34 particles with the Coulomb repulsion 1/r in a periodic 2D cell

34 identical classical particles lie in a periodic cell of area 34, which is a square. They and their images interact by v(r) = 1/r, in a uniform neutralizing background. Enclose e₀, the least value of the energy per particle e.

Bounds, including those on the frustration, are rounded outwards (lower ones down, upper ones up) after allowing for numerical error, which can move even a round value. Gaps come from the printed bounds.

The edges are 5.831, 5.831, and the wave exp(2πik·x) with indices (n₁ n₂) has k² = q/34, where q = n₁² + n₂². Take Ewald's split v = s + w with s = erfc(√π r)/r, and let a hat denote the Fourier transform. Then e = b + ½ Σ s(r) + ½ Σ m ŵ(k). The first sum is over a particle's partners and images, averaged over particles, and the second over k ≠ 0, with m = |Σ exp(2πik·x)|²/1156. The constant is b = [−ŝ(0) − w(0)]/2 = −2. Both sums are nonnegative, so e₀ ≥ −2.0001.

A Bravais lattice fits if its reciprocal basis has integer indices with determinant ±34. The best found are:
basis | q | first three r (partners) | ½ Σ s | ½ Σ m ŵ | e, at most
(1 6) (6 2) | 37, 40 | 1.043 (2), 1.085 (2), 1.098 (2) | 0.01999 | 0.01999 | −1.96002
(3 5) (5 −3) | 34, 34 | 1 (4), 1.414 (4), 2 (4) | 0.02493 | 0.02493 | −1.9501
(5 2) (2 −6) | 29, 40 | 0.924 (2), 1.085 (2), 1.383 (2) | 0.02891 | 0.02891 | −1.9421
(1 5) (7 1) | 26, 50 | 0.874 (2), 1.213 (2), 1.237 (2) | 0.0360 | 0.0360 | −1.9280
None of 304 numerical descents beats the first.

Following Delsarte and Yudin, move a function g(x) = Σ g_k cos(2πk·x)/34 from the first sum to the second. Both stay nonnegative if g lies below s summed over images and g_k ≥ −ŵ(k), and the bound rises by [g₀ − g(0)]/2. Linear programs find g, and Taylor bounds on boxes prove the inequality. Gaps are relative to the 0.0400 between b and the upper bound. Unused waves have g_k = 0, so their ½ Σ m ŵ is dropped, which is listed for the best trial on the same scale. The relaxed (dual) optimum can give an unused wave an impossible m ≤ −0.002, and the first with k² < 5.5 is named.
q up to | waves | lower bound | gap | dropped | violated | seconds
10 | 36 | −1.9961 | 90% | 50% | m(3 2) = −0.53 | 0.1
20 | 68 | −1.9836 | 59% | 50% | m(4 3) = −0.23 | 0.2
37 | 120 | −1.9790 | 47% | 29% | m(5 5) = −0.17 | 0.5
74 | 240 | −1.96052 | 1.3% | under 0.1% | m(8 4) = −0.10 | 0.3 (second of two passes)
113 | 356 | −1.96023 | 0.53% | under 0.1% | m(10 5) = −0.031 | 1.3
170 | 544 | −1.96021 | 0.48% | under 0.1% | m(13 2) = −0.011 | 2.5
So −1.96021 ≤ e₀ ≤ −1.96002.

Some waves of the best certificate, with m averaged over those related by symmetry (uncertified; 0 means zero within the solvers' tolerance):
indices | number | q | k | ŵ | ŵ + g_k | m, relaxed | m, trial
(1 0) | 4 | 1 | 0.171 | 3.89 | 3.91 | 0 | 0
(1 1) | 4 | 2 | 0.243 | 2.24 | 2.25 | 0 | 0
(2 0) | 4 | 4 | 0.343 | 1.14 | 1.14 | 0 | 0
(4 2) | 8 | 20 | 0.767 | 0.0711 | 0.0453 | 0 | 0
(4 3) | 8 | 25 | 0.857 | 0.0369 | 0.0153 | 0 | 0
(5 0) | 4 | 25 | 0.857 | 0.0369 | 0.0155 | 0 | 0
(5 1) | 8 | 26 | 0.874 | 0.0325 | 0.0117 | 0 | 0
(5 2) | 8 | 29 | 0.924 | 0.0223 | 0.00500 | 0 | 0
(4 4) | 4 | 32 | 0.970 | 0.0155 | 0.00098 | 0 | 0
(5 3) | 8 | 34 | 1.000 | 0.0122 | 2.7×10⁻⁸ | 0 | 0
(6 0) | 4 | 36 | 1.029 | 0.00962 | 0 | 0.0091 | 0
(6 1) | 8 | 37 | 1.043 | 0.00856 | 0 | 0.24 | 0.25
(6 2) | 8 | 40 | 1.085 | 0.00604 | 0 | 0.24 | 0.25
(5 4) | 8 | 41 | 1.098 | 0.00538 | 0 | 0.27 | 0.25
(6 3) | 8 | 45 | 1.150 | 0.00342 | 0.00032 | 0 | 0
(7 0) | 4 | 49 | 1.200 | 0.00218 | 0.0014 | 0 | 0
(5 5) | 4 | 50 | 1.213 | 0.00195 | 0.0011 | 0 | 0
(7 1) | 8 | 50 | 1.213 | 0.00195 | 0.0015 | 0 | 0
(6 4) | 8 | 52 | 1.237 | 0.00157 | 0.0016 | 0 | 0
(7 2) | 8 | 53 | 1.249 | 0.00140 | 0.0015 | 0 | 0
Over all waves, and from unrounded values, the trial's ½ Σ (ŵ + g_k) m is under 1% of the gap, and its pairs' s − g is the rest.

The infinite triangular crystal has e = −1.960516. This cell provably frustrates it, by between 0.00030 and 0.00050 per particle.